Sharing out the kinetic energy in Li₄H₂¹³⁺ as a piece of the triangular lattice

Nuclei 1–6, of charges 3, 3, 1, 1, 3, 3, are fixed in the xy plane at (0,0), (0,2), (1,1), (3,1), (4,0) and (4,2), with x in units of 0.25 and y in units of 0.25√3. An electron in ℝ³, at distances r₁, …, r₆ from them, has H = −½Δ − 3/r₁ − 3/r₂ − 1/r₃ − 1/r₄ − 3/r₅ − 3/r₆ in atomic units. How well do fragments of fewer than 6 nuclei bound its ground energy E from below?

Bounds are rounded outwards (lower ones down, upper ones up). Gaps, and the percentages of them closed, come from the printed bounds.

The point group D₂h makes the sites within {1,2,5,6} and {3,4} equivalent. The distances are
site | to 1 | to 2 | to 3 | to 4 | to 5 | to 6
1 | 0 | 0.866 | 0.5 | 0.866 | 1 | 1.32
3 | 0.5 | 0.5 | 0 | 0.5 | 0.866 | 0.866

If H is an average of Hamiltonians with charges on fewer sites, E is at least the average of their ground energies, since H's ground state is a trial state for each of these fragments. If each fragment's weight is shared among its images under D₂h, it's enough to match the total charges 12 on {1,2,5,6} and 2 on {3,4}. Single atoms do best with charge 14 each and the weights 6/7 and 1/7, which gives E ≥ −98. For more sites, a search with linear programs picks weights, and charges in steps of 1. Beyond pairs it skips some sets of sites, favouring the most spread out. Pairs are certified in spheroidal coordinates, larger fragments by Birman–Schwinger.

With nearest-neighbour pairs:
−½Δ − 12/r₁ − 2/r₃ (sites 0.5 apart) ≥ −76.01, weight 1
Its images average to H, so E ≥ −76.01.

With all pairs:
−½Δ − 7/r₁ − 7/r₄ (sites 0.866 apart) ≥ −33.15, weight 2/7
−½Δ − 7/r₁ − 7/r₆ (sites 1.32 apart) ≥ −29.84, weight 5/7
The charges add up: (2/7)(7) + (5/7)(14) = 12 on {1,2,5,6}; (2/7)(7) = 2 on {3,4}. So E ≥ −(2/7)(33.15) − (5/7)(29.84) ≥ −30.79.

With triples:
−½Δ − 5/r₁ − 5/r₂ − 5/r₄ (sites 0.866, 0.866, 0.866 apart) ≥ −26.10, weight 2/5
−½Δ − 4/r₁ − 4/r₂ − 4/r₅ (sites 0.866, 1, 1.32 apart) ≥ −17.52, weight 1/5
−½Δ − 4/r₁ − 5/r₂ − 5/r₅ ≥ −21.57, weight 2/5
The charges add up: (2/5)(10) + (1/5)(12) + (2/5)(14) = 12 on {1,2,5,6}; (2/5)(5) = 2 on {3,4}. So E ≥ −(2/5)(26.10) − (1/5)(17.52) − (2/5)(21.57) ≥ −22.58.

With quadruples:
−½Δ − 3/r₁ − 4/r₂ − 3/r₄ − 3/r₅ (sites 0.866, 0.866, 1, 0.866, 1.32, 0.5 apart) ≥ −19.31, weight 2/3
−½Δ − 4/r₁ − 4/r₂ − 4/r₅ − 4/r₆ (sites 0.866, 1, 1.32, 1.32, 1, 0.866 apart) ≥ −21.76, weight 1/3
The charges add up: (2/3)(10) + (1/3)(16) = 12 on {1,2,5,6}; (2/3)(3) = 2 on {3,4}. So E ≥ −(2/3)(19.31) − (1/3)(21.76) ≥ −20.13.

All 6 nuclei together, with 16 Sturmian shells each, give −19.268 ≤ E ≤ −19.252 in 2.5 s. Gaps are measured from −19.252.
fragments | site sets tried | lower | gap/(−E) | previous gap closed | added time
atoms | 2 | −98 | 409% | – | –
nearest-neighbour pairs | 2 | −76.01 | 295% | 28% | 0.4 s
all pairs | 6 | −30.79 | 60% | 80% | 0.3 s
triples | 5 | −22.58 | 17% | 71% | 10 s
quadruples | 6 | −20.13 | 4.6% | 74% | 14 s

By weight, the chosen pairs are 1.19 apart, against 0.822 over all 15 pairs. Searching again without one pair and its equivalents takes −30.79 to −32.18 for {1,6} and −31.51 for {1,4}. The pair bound lets each fragment choose its own state, with these uncertified moments:
state | ⟨−½Δ⟩ | ⟨1/r⟩ at 1,2,5,6 | ⟨1/r⟩ at 3,4
{1,4}, charges 7, 7 | 22.5 | 3.98 | 3.98
{1,6}, charges 7, 7 | 24.2 | 3.86 | –
all 6 | 4.5 | 1.61 | 2.24
On average they pay 23.7 of kinetic energy for 54.5 of attraction, where the real state pays 4.5 for 23.8.

The nuclei repel by at least 92.24, so the −76.01 from nearest-neighbour pairs, unlike the atoms' bound, puts this geometry above −4.5, the energy of Li²⁺ and 5 distant bare nuclei.